Three qubits on a triangle with XY exchange, and two modes with transverse and rotating-wave coupling

With Pauli matrices X, Y, Z and untruncated oscillators a and b, in units of a's quantum,
H = Z₁ + Z₂ + Z₃ + 0.25(X₁X₂ + Y₁Y₂ + X₁X₃ + Y₁Y₃ + X₂X₃ + Y₂Y₃) + a†a + 0.5b†b + 0.4(X₁ − X₂ + X₃)(a + a†) + [(0.15(X₁ + X₃) − 0.15i(Y₁ + Y₃) − 0.3X₂ + 0.3iY₂)b† + h.c.].
Bound the ground energy E from below, by sums of squares and by constraints on the ground state's moments.

Bounds are rounded outwards (lower ones down, upper ones up). Gaps and percentages come from the printed numbers, unless stated otherwise.

H is real and commutes with Z₁Z₂Z₃(−1)^(a†a + b†b) and the relabelling (3 → 1, 1 → 3). A Ritz state with up to 16 quanta gives E ≤ −3.45280, which is S ≈ 0.453 below the uncoupled level at −3.000. Dropping the squares A†A with A = 0.4(X₁ − X₂ + X₃) + a and 0.5A†A with A = 0.3(X₁ + X₃) − 0.3i(Y₁ + Y₃) − 0.6X₂ + 0.6iY₂ + b leaves −1.02 + 0.91(Z₁ + Z₃) + 0.64Z₂ + 0.75(X₁X₂ + X₂X₃) + 0.43(Y₁Y₂ + Y₂Y₃) − 0.16(X₁X₃ − Y₁Y₃), so E ≥ −3.6769, a gap of 0.49 S.

Any other squares A†A may be dropped too, if what remains acts on the qubits alone. Letting A combine a, a†, b, b† and qubit operators of the same symmetry gives −3.5031, closing 78% of that gap. Further terms in A, the best pair first, with the runners-up in brackets:
Z₂b and Z₂b†: −3.4701, 92% closed (in their place, the pair with Z₂a would reach about −3.4704 and that with Z₁Z₂Z₃a −3.4710).
Z₁Z₃b and Z₁Z₃b†: −3.4639, 95% closed (in their place, the pair with Z₁Z₂Z₃a would reach about −3.4639 and that with Z₁Z₃a −3.4643).
Z₁Z₂Z₃a and Z₁Z₂Z₃a†: −3.4620, 96% closed (in their place, the pair with (Z₁Z₂b + Z₂Z₃b) would reach about −3.4621 and that with Z₂a −3.4623).
(Z₁b + Z₃b) and (Z₁b† + Z₃b†): −3.4607, 96% closed (in their place, the pair with (Z₁Z₂b + Z₂Z₃b) would reach about −3.4608 and that with (i(X₁Y₃b + Y₁X₃b)) −3.4613).
Y₁Z₂Y₃a and Y₁Z₂Y₃a†: −3.4599, 97% closed (in their place, the pair with Z₁Z₃a would reach about −3.4600 and that with Z₂a −3.4601).

Allowing every A that is linear in the oscillators is the same as minimizing ⟨H⟩ over moments of degree 2 with all ⟨A†A⟩ ≥ 0, and gives −3.4570. An eigenstate also has ⟨[H, O]⟩ = 0, which that optimum violates. Of the most violated cases, these four gain most, with shares from unrounded bounds:
[H, X₁Z₃b] = −0.15Z₃ + 0.15(X₁X₃ − Z₁Z₃) − 0.15iX₁Y₃ + 0.3X₁X₂Z₃ − 0.3iX₁Y₂Z₃ − 0.5iY₃b − 0.5X₁Z₃b + 2iY₁Z₃b − 0.5i(X₁X₂Y₃b − X₁Y₂X₃b + Z₁Y₂Z₃b) − 0.8i(X₁Y₃ab + X₁Y₃a†b) − 0.3(X₁X₃b² − X₁X₃b†b − Z₁Z₃b² + Z₁Z₃b†b) − 0.3i(X₁Y₃b² + X₁Y₃b†b) has the mean −0.014. Imposed alone, it closes 3.5% of what is left.
[H, X₁Z₂Z₃b] = −0.15Z₂Z₃ − 0.3X₁X₂Z₃ + 0.3iX₁Y₂Z₃ + 0.15(X₁Z₂X₃ − Z₁Z₂Z₃) − 0.15iX₁Z₂Y₃ − 0.5i(Y₂Z₃b + Z₂Y₃b) − 0.5X₁Z₂Z₃b + 2iY₁Z₂Z₃b + 0.8i(X₁Y₂Z₃ab + X₁Y₂Z₃a†b − X₁Z₂Y₃ab − X₁Z₂Y₃a†b) + 0.6(X₁X₂Z₃b² − X₁X₂Z₃b†b) + 0.6i(X₁Y₂Z₃b² + X₁Y₂Z₃b†b) − 0.3(X₁Z₂X₃b² − X₁Z₂X₃b†b − Z₁Z₂Z₃b² + Z₁Z₂Z₃b†b) − 0.3i(X₁Z₂Y₃b² + X₁Z₂Y₃b†b) has the mean 0.019. Imposed alone, it closes 3.3% of what is left.
[H, Z₁X₂b] = 0.3Z₁ + 0.15X₁X₂ − 0.15iY₁X₂ + 0.3Z₁Z₂ − 0.15Z₁X₂X₃ + 0.15iZ₁X₂Y₃ − 0.5iY₁b − 0.5Z₁X₂b + 2iZ₁Y₂b + 0.5i(X₁X₂Y₃b − Y₁X₂X₃b − Z₁Z₂Y₃b) − 0.8i(Y₁X₂ab + Y₁X₂a†b) − 0.3(X₁X₂b² − X₁X₂b†b) − 0.3i(Y₁X₂b² + Y₁X₂b†b) − 0.6(Z₁Z₂b² − Z₁Z₂b†b) has the mean 0.014. Imposed alone, it closes 2.3% of what is left.
[H, iY₁b] = −0.15 − 0.15Z₁ + 0.3iY₁X₂ + 0.3Y₁Y₂ − 0.15iY₁X₃ − 0.15Y₁Y₃ + 2X₁b − 0.5iY₁b − 0.5(Z₁X₂b + Z₁X₃b) − 0.8(Z₁ab + Z₁a†b) − 0.3(Z₁b² + Z₁b†b) has the mean 0.019. Imposed alone, it closes 1.3% of what is left.
A ground state has ⟨O†[H, O]⟩ ≥ 0 as well, since O cannot lower its energy. The cases that limit the fourth moments are
O = a²: ⟨0.8(X₁a†²a − X₂a†²a + X₃a†²a) + 2a†²a²⟩ ≤ 0.
O = ab: ⟨0.15(X₁a†b†a + X₃a†b†a) − 0.15i(Y₁a†b†a + Y₃a†b†a) − 0.3X₂a†b†a + 0.3iY₂a†b†a + 0.4(X₁a†b†b − X₂a†b†b + X₃a†b†b) + 1.5a†b†ab⟩ ≤ 0.
O = b²: ⟨0.3(X₁b†²b + X₃b†²b) − 0.3i(Y₁b†²b + Y₃b†²b) − 0.6X₂b†²b + 0.6iY₂b†²b + b†²b²⟩ ≤ 0.

In the table O runs over the products whose commutator fits the degree, and ⟨Oᵢ†[H, Oⱼ]⟩ is a positive matrix. A row keeps the bound from a subset of its constraints if that came out higher.
constraints | moments | lower bound | gap/S | time
degree 2: squares | 161 | −3.4570 | 0.0093 | 50 ms
and [H, O] | 161 | −3.4549 | 0.0046 | 60 ms
and O†[H, O] | 161 | −3.4549* | 0.0046 | 0.2 s
degree 4: squares alone | 723 | −3.4570 | 0.0093 | 2 s
and O†[H, O] for O = a², ab, b² | 723 | −3.45330 | 0.0011 | 2 s
and [H, O] | 723 | −3.45299 | 4.2e-4 | 2 s
and O†[H, O] | 723 | −3.45299* | 4.2e-4 | 20 s
*Proved, but the solver was too inaccurate to tell whether these constraints give more.
Squares of degree 4 alone gain nothing, as their quartic terms cannot cancel. The solver's residuals are bounded with the ground state's ‖aᵏψ‖ ≤ 1.2ᵏ and ‖bᵏψ‖ ≤ 2.4ᵏ, which follow from taking those powers for O.

With ⟨H⟩ held below the Ritz bound, the sixth row encloses these moments of the equal mixture of ground states:
moment | first row's optimum (uncertified) | proved
⟨Z₁⟩ | −0.729 | [−0.726, −0.719]
⟨Z₂⟩ | −0.591 | [−0.58, −0.56]
⟨X₁X₂⟩ | −0.531 | [−0.543, −0.534]
⟨Y₁Y₂⟩ | −0.013 | [−0.033, −0.025]
⟨X₁X₃⟩ | 0.484 | [0.482, 0.489]
⟨Y₁Y₃⟩ | −0.053 | [−0.045, −0.040]
⟨X₁a⟩ | −0.650 | [−0.656, −0.648]
⟨X₂a⟩ | 0.750 | [0.747, 0.756]
⟨X₁b⟩ | −0.563 | [−0.59, −0.57]